Ising three-leg ladder, with J₁, J₂, J₃, J₄ and h

Each cell of an infinite three-leg ladder has spins a, b and c, each ±1. A prime marks a spin of the previous cell. The energy is the sum over cells of w = J₁(ab + bc) + J₂(aa′ + cc′) + J₃bb′ + J₄ac − h(a + b + c). Bound the least energy per cell, E₀, over all sequences, for (J₁, J₂, J₃, J₄, h) = (−1, 2, 2, −2, 3), (2, 1, 1, 1, 5) and (1, 2, −2, 2, 5).

A sequence is a walk v → v′ on 8 states, the last cell, and w(x) is the cost of appending x. For any function u, u(v′) − u(v) telescopes, so E₀ ≥ min [w + u(v′) − u(v)] over all steps. Any cycle's mean cost is an upper bound, and the best u reaches the minimum mean cycle.

For (−1, 2, 2, −2, 3), no step is cheaper than appending +++ to −−−, so E₀ ≥ −2 − 4 − 2 − 2 − 9 = −19. Howard's policy iteration chooses one step p from each state, at first the cheapest. It keeps the best cycle, reroutes the states that miss it, and solves u(v) = w − (cycle mean) + u(v′) along p. The next round takes the steps of least w + u(v′). The table gives each round's p, after rerouting, and its u.

v | w(+++) | w(++−) | w(+−+) | w(+−−) | w(−++) | w(−+−) | w(−−+) | w(−−−) | p₁ | u₁ | p₂ | u₂
+++ | −7 | 1 | −1 | 3 | 1 | 1 | 3 | −1 | +++ | 0 | −−− | 0
++− | −11 | 5 | −5 | 7 | −3 | 5 | −1 | 3 | +++ | −4 | +++ | −1
+−+ | −11 | −3 | 3 | 7 | −3 | −3 | 7 | 3 | +++ | −4 | +++ | −1
+−− | −15 | 1 | −1 | 11 | −7 | 1 | 3 | 7 | +++ | −8 | +++ | −5
−++ | −11 | −3 | −5 | −1 | 5 | 5 | 7 | 3 | +++ | −4 | +++ | −1
−+− | −15 | 1 | −9 | 3 | 1 | 9 | 3 | 7 | +++ | −8 | +++ | −5
−−+ | −15 | −7 | −1 | 3 | 1 | 1 | 11 | 7 | +++ | −8 | +++ | −5
−−− | −19 | −3 | −5 | 7 | −3 | 5 | 7 | 11 | +++ | −12 | +++ | −9

Gaps are relative to the full range of the energy per cell, from the minimum to the maximum mean cycle, 21.
Round 1: repeating (+++) gives E₀ ≤ −7. The worst step, +++ → −−−, gives E₀ ≥ −1 − 12 = −13, a gap of 29%.
Round 2: repeating (−−− +++) gives E₀ ≤ −10. Take u = u₂. Then no excess Δ = w + u(v′) − u(v) + 10 is negative:

v | u | Δ(+++) | Δ(++−) | Δ(+−+) | Δ(+−−) | Δ(−++) | Δ(−+−) | Δ(−−+) | Δ(−−−)
+++ | 0 | 3 | 10 | 8 | 8 | 10 | 6 | 8 | 0
++− | −1 | 0 | 15 | 5 | 13 | 7 | 11 | 5 | 5
+−+ | −1 | 0 | 7 | 13 | 13 | 7 | 3 | 13 | 5
+−− | −5 | 0 | 15 | 13 | 21 | 7 | 11 | 13 | 13
−++ | −1 | 0 | 7 | 5 | 5 | 15 | 11 | 13 | 5
−+− | −5 | 0 | 15 | 5 | 13 | 15 | 19 | 13 | 13
−−+ | −5 | 0 | 7 | 13 | 13 | 15 | 11 | 21 | 13
−−− | −9 | 0 | 15 | 13 | 21 | 15 | 19 | 21 | 21

Δ vanishes along −−− → +++ → −−−, which repeats (+++ −−−), so E₀ = 2J₁ − 2J₂ − J₃ + J₄ = −10. No other cycle ties. A cheapest fault, …(+++ −−−) +++ +++ −−− (+++ −−−)…, pays 3 on +++ → +++. Now vary h ≥ 0 alone. As E₀ is concave, certificates at the crossings and limits (not shown) prove the whole table.

a ground state | E₀ | range
(+++ −−−) | −10 | 0 ≤ h ≤ 4
(+++) | 2 − 3h | h ≥ 4

For (2, 1, 1, 1, 5), no step is cheaper than appending +++ to −−−, so E₀ ≥ 4 − 2 − 1 + 1 − 15 = −13.

v | w(+++) | w(++−) | w(+−+) | w(+−−) | w(−++) | w(−+−) | w(−−+) | w(−−−) | p₁ | u₁ | p₂ | u₂
+++ | −7 | −5 | −7 | 3 | −5 | 1 | 3 | 17 | +++ | 0 | +−+ | 0
++− | −9 | −3 | −9 | 5 | −7 | 3 | 1 | 19 | +++ | −2 | +−+ | −2
+−+ | −9 | −7 | −5 | 5 | −7 | −1 | 5 | 19 | +++ | −2 | +++ | −1
+−− | −11 | −5 | −7 | 7 | −9 | 1 | 3 | 21 | +++ | −4 | +++ | −3
−++ | −9 | −7 | −9 | 1 | −3 | 3 | 5 | 19 | +++ | −2 | +−+ | −2
−+− | −11 | −5 | −11 | 3 | −5 | 5 | 3 | 21 | +++ | −4 | +−+ | −4
−−+ | −11 | −9 | −7 | 3 | −5 | 1 | 7 | 21 | +++ | −4 | +++ | −3
−−− | −13 | −7 | −9 | 5 | −7 | 3 | 5 | 23 | +++ | −6 | +++ | −5

Gaps are relative to the full range, 31.
Round 1: repeating (+++) gives E₀ ≤ −7. A worst step, +++ → +−+, gives E₀ ≥ −7 − 2 = −9, a gap of 6.5%.
Round 2: repeating (+−+ +++) gives E₀ ≤ −8. Take u = u₂. Then no excess Δ = w + u(v′) − u(v) + 8 is negative:

v | u | Δ(+++) | Δ(++−) | Δ(+−+) | Δ(+−−) | Δ(−++) | Δ(−+−) | Δ(−−+) | Δ(−−−)
+++ | 0 | 1 | 1 | 0 | 8 | 1 | 5 | 8 | 20
++− | −2 | 1 | 5 | 0 | 12 | 1 | 9 | 8 | 24
+−+ | −1 | 0 | 0 | 3 | 11 | 0 | 4 | 11 | 23
+−− | −3 | 0 | 4 | 3 | 15 | 0 | 8 | 11 | 27
−++ | −2 | 1 | 1 | 0 | 8 | 5 | 9 | 12 | 24
−+− | −4 | 1 | 5 | 0 | 12 | 5 | 13 | 12 | 28
−−+ | −3 | 0 | 0 | 3 | 11 | 4 | 8 | 15 | 27
−−− | −5 | 0 | 4 | 3 | 15 | 4 | 12 | 15 | 31

Δ vanishes along +−+ → +++ → +−+, which repeats (+++ +−+), so E₀ = 2J₂ − J₃ + J₄ − 2h = −8. Other cycles, such as (++− +−+) and (+−+ −++), have no excess either. In all, 6 steps on 4 states lie on such cycles. The largest eigenvalue of their adjacency matrix is the root 1.7321 of x² − 3, whose logarithm, 0.549, is the residual entropy per cell. Now vary h ≥ 0 alone.

a ground state | E₀ | range
(+−+ −+−) | −6 | 0 ≤ h ≤ 3
(++− +−+) | −3 − h | 3 ≤ h ≤ 5
(+++ +−+) | 2 − 2h | 5 ≤ h ≤ 6
(+++) | 8 − 3h | h ≥ 6

For (1, 2, −2, 2, 5), no step is cheaper than appending +++ to −+−, so E₀ ≥ 2 − 4 − 2 + 2 − 15 = −17.

v | w(+++) | w(++−) | w(+−+) | w(+−−) | w(−++) | w(−+−) | w(−−+) | w(−−−) | p₁ | u₁ | p₂ | u₂
+++ | −9 | −9 | 1 | 5 | −9 | −1 | 5 | 17 | +++ | 0 | ++− | 4
++− | −13 | −5 | −3 | 9 | −13 | 3 | 1 | 21 | +++ | −4 | −++ | 0
+−+ | −5 | −5 | −3 | 1 | −5 | 3 | 1 | 13 | +++ | 4 | ++− | 8
+−− | −9 | −1 | −7 | 5 | −9 | 7 | −3 | 17 | +++ | 0 | −++ | 4
−++ | −13 | −13 | −3 | 1 | −5 | 3 | 9 | 21 | +++ | −4 | ++− | 0
−+− | −17 | −9 | −7 | 5 | −9 | 7 | 5 | 25 | +++ | −8 | +++ | 0
−−+ | −9 | −9 | −7 | −3 | −1 | 7 | 5 | 17 | +++ | 0 | ++− | 4
−−− | −13 | −5 | −11 | 1 | −5 | 11 | 1 | 21 | +++ | −4 | +++ | 4

Gaps are relative to the full range, 34.
Round 1: repeating (+++) gives E₀ ≤ −9. A worst step, +++ → ++−, gives E₀ ≥ −9 − 4 = −13, a gap of 12%.
Round 2: repeating (−++ ++−) gives E₀ ≤ −13. Take u = u₂. Then no excess Δ = w + u(v′) − u(v) + 13 is negative:

v | u | Δ(+++) | Δ(++−) | Δ(+−+) | Δ(+−−) | Δ(−++) | Δ(−+−) | Δ(−−+) | Δ(−−−)
+++ | 4 | 4 | 0 | 18 | 18 | 0 | 8 | 18 | 30
++− | 0 | 4 | 8 | 18 | 26 | 0 | 16 | 18 | 38
+−+ | 8 | 4 | 0 | 10 | 10 | 0 | 8 | 10 | 22
+−− | 4 | 4 | 8 | 10 | 18 | 0 | 16 | 10 | 30
−++ | 0 | 4 | 0 | 18 | 18 | 8 | 16 | 26 | 38
−+− | 0 | 0 | 4 | 14 | 22 | 4 | 20 | 22 | 42
−−+ | 4 | 4 | 0 | 10 | 10 | 8 | 16 | 18 | 30
−−− | 4 | 0 | 4 | 6 | 14 | 4 | 20 | 14 | 34

Δ vanishes along −++ → ++− → −++, which repeats (++− −++), so E₀ = J₃ − 2J₂ − J₄ − h = −13. No other cycle ties. A cheapest fault, …(++− −++) +++ −++ (++− −++)…, pays 4 on −++ → +++. Now vary h ≥ 0 alone.

a ground state | E₀ | range
(++− −++) | −8 − h | 0 ≤ h ≤ 7
(+++) | 6 − 3h | h ≥ 7